Density-matrix conditions for a 12-site piece of the triangular lattice in the Hubbard model

The sites, with one orbital each, lie on a triangular grid:

   1
 2   3   4   5   6
       7   8   9
        10  11
          12

The 21 nearest-neighbour bonds are 1–2–3–4–5–6, 7–8–9, 10–11–12, 1–3, 3–7, 4–7, 4–8, 5–8, 5–9, 6–9, 7–10, 8–10, 8–11, 9–11 and 10–12. The Hamiltonian is H = −t Σ hᵢⱼ + U Σ nᵢ↑nᵢ↓, where hᵢⱼ = Σσ (c†ᵢσ cⱼσ + h.c.) hops along a bond. Here t = 1 and U = 4, so energies are in units of t.

We bound E₀, the lowest energy of this finite lattice model with 11 electrons and any spin, by minimizing ⟨H⟩ under conditions that every two-electron density matrix obeys. The dual solutions are verified in interval arithmetic.

Bounds are rounded outwards (lower ones down, upper ones up). Gaps, gains and their percentages come from the printed numbers.

The one-electron levels are −4.022, −2.375, −1.879, −1.211, 0.144, 0.347, 0.676, 1, 1.532, 1.720, 2 and 2.069, so 11 free electrons leave an open shell, with one in the orbital at 0.347. The best determinant found gives E₀ ≤ −9.263 and a Lanczos vector of spin 1/2 over 731,808 determinants gives E₀ ≤ −10.830, a correlation energy of 1.567.

Averaged over spin rotations and the four permutations of the sites that preserve H, the one- and two-electron density matrices have 2085 distinct entries, which fix ⟨H⟩ and are tied by ⟨Σnᵢ⟩ = 11 and ⟨c†c(Σnᵢ − 11)⟩ = 0. Condition D asks for ⟨A†A⟩ ≥ 0 for every combination A of products cc, which gives blocks of 78 singlet and 66 triplet pairs. Alone, it lets all 55 electron pairs take the ground state of two electrons with the one-body terms divided by 10. That energy is at least −0.7176 for a singlet and −0.6398 for a triplet, so E₀ ≥ 55×(−0.7176) = −39.4680. This puts 9.96 electrons in one orbital.

Q does the same for c†c†, and G for c†c less a constant, with 144 charge and 144 spin operators. T1 and T2 ask for ⟨A†A + AA†⟩ ≥ 0 with A made of ccc or of c†cc, in which three-electron terms cancel. Here their terms lie on at most two sites or on one of the 41 connected triples. Symmetry splits the blocks further.

conditions | largest block | seconds | E₀ ≥ | gap/correlation energy
DQ | 39 | 5.1 | −14.682 | 246%
DG | 66 | 9.5 | −12.200 | 87%
DQG | 66 | 11 | −12.096 | 81%
DQG + T1 | 98 | 15 | −11.848 | 65%
DQG + T2 terms within a bond | 70 | 10 | −12.096 | 81%
DQG + T2 terms on any two sites | 184 | 15 | −11.946 | 71%
DQG + T1 + T2 | 301 | 47 | −11.595 | 49%

The optima found violate the missing conditions by these lowest eigenvalues, for A with a unit vector of coefficients over distinct products of spin orbitals.

optimum | Q (singlet, triplet) | G (charge, spin) | T1 (spin ½, 3/2) | T2 (spin ½, 3/2)
D | −4.2, −4.2 | −7.2, −45 | −4.1, −3.7 | −33, −35
DQ | imposed | −0.47, −0.52 | −0.092, −0.050 | −0.56, −0.59
DG | −0.061, −0.021 | imposed | −0.043, −0.020 | −0.054, −0.031
DQG | imposed | imposed | −0.038, −0.037 | −0.052, −0.038
DQG + T1 | imposed | imposed | imposed | −0.022, −0.022

A most violated T2 operator at the DQG optimum has 2%, 63% and 35% of its weight on one, two and three sites. Of the 0.501 that T1 and T2 gain together, T1 alone brings 50% and T2 within bonds 0%. Taking one block out of DQG lowers its unrounded bound by 0.442 for G's spin block, 0.197 for D's singlets, 0.105 for G's charge block, 0.087 for Q's singlets, 0.004 for Q's triplets and 0.002 for D's triplets. Some of the uncertified optimal moments compare with the symmetry-averaged trial state's as follows.

moment | DQ | DQG | all five | trial state
⟨n₁⟩ | 0.905 | 0.895 | 0.901 | 0.902
⟨n₃⟩ | 0.891 | 0.898 | 0.896 | 0.922
⟨n₄⟩ | 0.917 | 0.923 | 0.920 | 0.869
⟨n₅⟩ | 0.913 | 0.915 | 0.915 | 0.921
⟨n₆⟩ | 0.961 | 0.973 | 0.972 | 0.986
⟨n₁↑n₁↓⟩ | 0.020 | 0.054 | 0.064 | 0.069
⟨n₃↑n₃↓⟩ | 0.022 | 0.065 | 0.088 | 0.109
⟨n₄↑n₄↓⟩ | 0.031 | 0.080 | 0.097 | 0.106
⟨n₅↑n₅↓⟩ | 0.029 | 0.073 | 0.091 | 0.109
⟨n₆↑n₆↓⟩ | 0.035 | 0.062 | 0.070 | 0.080
⟨h₁₂⟩ | 1.318 | 1.171 | 1.199 | 1.372
⟨h₁₃⟩ | 0.784 | 0.751 | 0.717 | 0.613
⟨h₃₄⟩ | 0.744 | 0.726 | 0.792 | 0.765
⟨h₄₅⟩ | 0.806 | 0.804 | 0.849 | 0.868
⟨h₄₇⟩ | 0.763 | 0.705 | 0.691 | 0.864
⟨S₁·S₂⟩ | −1.000 | −0.415 | −0.401 | −0.501
⟨S₁·S₃⟩ | −0.360 | −0.150 | −0.104 | −0.044
⟨S₃·S₄⟩ | −0.296 | −0.139 | −0.157 | −0.107
⟨S₄·S₅⟩ | −0.338 | −0.149 | −0.167 | −0.152
natural occupation 5 | 1.368 | 1.156 | 1.124 | 1.206
natural occupation 6 | 0.829 | 0.944 | 0.950 | 0.887
natural occupation 7 | 0.538 | 0.641 | 0.665 | 0.796

As U varies, the first three rungs give these lower bounds.

U | best determinant | trial spin | E₀ ≤ | DQ | DG | DQG | last gap/correlation energy
−4 | −29.406 | 1/2 | −31.145 | −221.159 | −32.873 | −32.637 | 86%
1 | −15.782 | 1/2 | −15.930 | −16.594 | −16.067 | −16.026 | 65%
2 | −13.260 | 1/2 | −13.856 | −15.652 | −14.366 | −14.269 | 69%
4 | −9.263 | 1/2 | −10.830 | −14.682 | −12.200 | −12.096 | 81%
8 | −5.987 | 1/2 | −7.736 | −13.794 | −10.153 | −10.014 | 130%
16 | −4.020 | 1/2 | −5.649 | −13.096 | −8.940 | −8.639 | 184%